The Hartree–Fock weight in HSO, from energy moments

HSO lies in the yz plane, with z pointing from S to O and H on the +y side. It has S–H = 1.39 Å, S–O = 1.53 Å and ∠HSO = 104°. Ĥ is the Coulomb Hamiltonian of 13 electrons (12 more are frozen) in 9 orbitals: 6a′² 7a′² 8a′² 9a′² 2a″² 10a′² 3a″¹ of Hartree–Fock (ROHF) in cc-pVDZ, and the 2 virtual combinations closest to the STO-3G space. Its rounded integrals define a finite-basis problem, not the continuum one. Energies are in mEh, with totals counted from E(ROHF) = −472.908 Eh. The spin-averaged Fock levels are 6a′ −1386 (74% on O), 7a′ −923 (60% on S), 8a′ −656 (52% on O), 9a′ −594 (67% on O), 2a″ −506 (78% on S), 10a′ −457 (41% on O), 3a″ −193 (78% on O), 11a′ 361 (52% on S) and 12a′ 419 (61% on S). Percentages are uncertified weights of orbitals on atoms and, below, of vectors in excitations i → a of the ROHF determinant (only the largest are listed).

ψ is the lowest of 910 ²A″ states (in Cs), with energy E₀. Bound w = |⟨Φ|ψ⟩|², for the ROHF determinant Φ, from its Lanczos coefficients a_k (diagonal) and b_k, which encode its energy moments, and a sharp floor under the second level. Bounds are rounded outwards. Widths are taken from the printed bounds; other table entries, intermediate steps and diagnostics use unrounded values.

As exceptions, (V/D)², the share of the variance and the share of the slack come from the printed numbers.

The second ²A″ level (84% 2a″ → 3a″), rounded down, is β = 140. A verified Cholesky factorization of Ĥ − β plus a rank-one term proves that only ψ lies below it (this step needs the whole matrix, and is not timed below). So w is Φ's whole weight below 140. These are the heaviest excitations in ψ, each with the norm V and mean energy D of its part of ĤΦ, and the first-order weight (V/D)² (all uncertified):
excitation | coupling V | energy D | (V/D)² | weight in ψ
2a″ → 3a″ | 0 | – | 0 | 0.015
9a′ 2a″ → 3a″ 12a′ | 101 | 864 | 0.014 | 0.010
10a′² → 11a′² | 71 | 1166 | 0.0037 | 0.0048
8a′ 2a″ → 3a″ 12a′ | 66 | 924 | 0.0051 | 0.0046
8a′ 10a′ → 11a′² | 66 | 1491 | 0.0020 | 0.0034

Their V² make up 27% of the variance, b₁² = 299.82². With a₁ = 0, Cantelli's inequality gives w ≥ 140²/(140² + 299.82²) ≈ 0.179. Next, a₂ = 1667.35, so the Ritz values are 833.675 ∓ √(833.675² + 299.82²) = −52.27 and 1719.62. As E₀ is below the first, averaging (Ĥ − 1719.62)² in Φ gives w ≤ (299.82² + 1719.62²)/1771.89² ≈ 0.971 (Gauss). For the other side, the pivots of the Lanczos matrix minus β start from d₁ = −140, with d₂ = 1667.35 − 140 + 299.82²/140 = 2169.4. Closing the chain with a* = β + b₂²/d₂ = 140 + 692.79²/2169.4 = 361.2 makes β an eigenvalue, with the levels −115.7, 140 and 2004.3 (Gauss–Radau) and the lowest eigenvector (1, −0.3860, 0.5606). No spectrum with these moments has less weight below β (Chebyshev–Markov–Stieltjes), so w ≥ 1/(1 + 0.3860² + 0.5606²) ≈ 0.683.

Repeating this for 10 steps (5 ms to find a_k and b_k), the lowest levels also enclose E₀ (Lehmann, Ritz). The last column uses the uncertified w = 0.93105:
k | a_k | b_k | d_k | a* | E₀ ≥ | E₀ ≤ | w ≥ | w ≤ | width/(1 − w)
1 | 0 | 300 | −140 | −502 | −642.2 | 0 | 0.179 | 1 | 12
2 | 1667 | 693 | 2169 | 361 | −115.8 | −52.2 | 0.683 | 0.971 | 4.2
3 | 2254 | 1085 | 1893 | 762 | −73.8 | −59.1 | 0.867 | 0.960 | 1.3
4 | 2769 | 1742 | 2007 | 1653 | −67.1 | −60.9 | 0.909 | 0.955 | 0.67
5 | 3287 | 1746 | 1634 | 2006 | −65.3 | −62.0 | 0.922 | 0.950 | 0.41
6 | 3612 | 1814 | 1605 | 2191 | −64.6 | −62.9 | 0.927 | 0.945 | 0.26
7 | 3177 | 1430 | 986 | 2214 | −64.42 | −63.62 | 0.9295 | 0.9390 | 0.14
8 | 3417 | 1517 | 1203 | 2054 | −64.34 | −64.00 | 0.9303 | 0.9350 | 0.068
9 | 3273 | 1567 | 1219 | 2155 | −64.31 | −64.16 | 0.9306 | 0.9329 | 0.033
10 | 3572 | 1564 | 1417 | 1865 | −64.290 | −64.226 | 0.9308 | 0.9320 | 0.017

At k = 3, 69% of the slack is in the lower bound, whose spectrum puts 0.10 at 140. The true second level has 0.026, and the heaviest excited levels have 0.026 at 141 (84% 2a″ → 3a″), 0.0015 at 377 (32% 10a′ → 12a′) and 0.0030 at 1133 (9.4% 8a′ 10a′ → 11a′²), uncertified. Lowering β to 38 or −23 would leave w ≥ 0.685 or 0.244. Knowing E₀ = −64.28 would give Eckart's w ≥ 140/204.28 ≈ 0.685, and Gordon's w ≤ 1/(1 + (64.28/299.82)²) ≈ 0.957, and then [0.901, 0.947] at k = 2, [0.925, 0.941] at k = 3 and [0.9288, 0.9358] at k = 4.

Varying ∠HSO, with new orbitals each time:
∠HSO | b₁ | a₂ | b₂ | β | w ≥ (Cantelli) | w at k = 2 | w later | heaviest excitation
90° | 292 | 1653 | 679 | 148 | 0.203 | [0.709, 0.972] | [0.9345, 0.9380] at k = 8 | 1.3% 2a″ → 3a″
104° | 300 | 1667 | 693 | 140 | 0.179 | [0.683, 0.971] | [0.9303, 0.9350] at k = 8 | 1.5% 2a″ → 3a″
120° | 309 | 1666 | 717 | 130 | 0.150 | [0.641, 0.969] | [0.9246, 0.9278] at k = 9 | 1.6% 2a″ → 3a″
140° | 322 | 1644 | 756 | 114 | 0.111 | [0.568, 0.966] | [0.9134, 0.9183] at k = 9 | 1.7% 9a′ 2a″ → 3a″ 11a′
160° | 334 | 1598 | 788 | 55 | 0.026 | [0.345, 0.962] | [0.8993, 0.9037] at k = 11 | 2.2% 9a′ 2a″ → 3a″ 11a′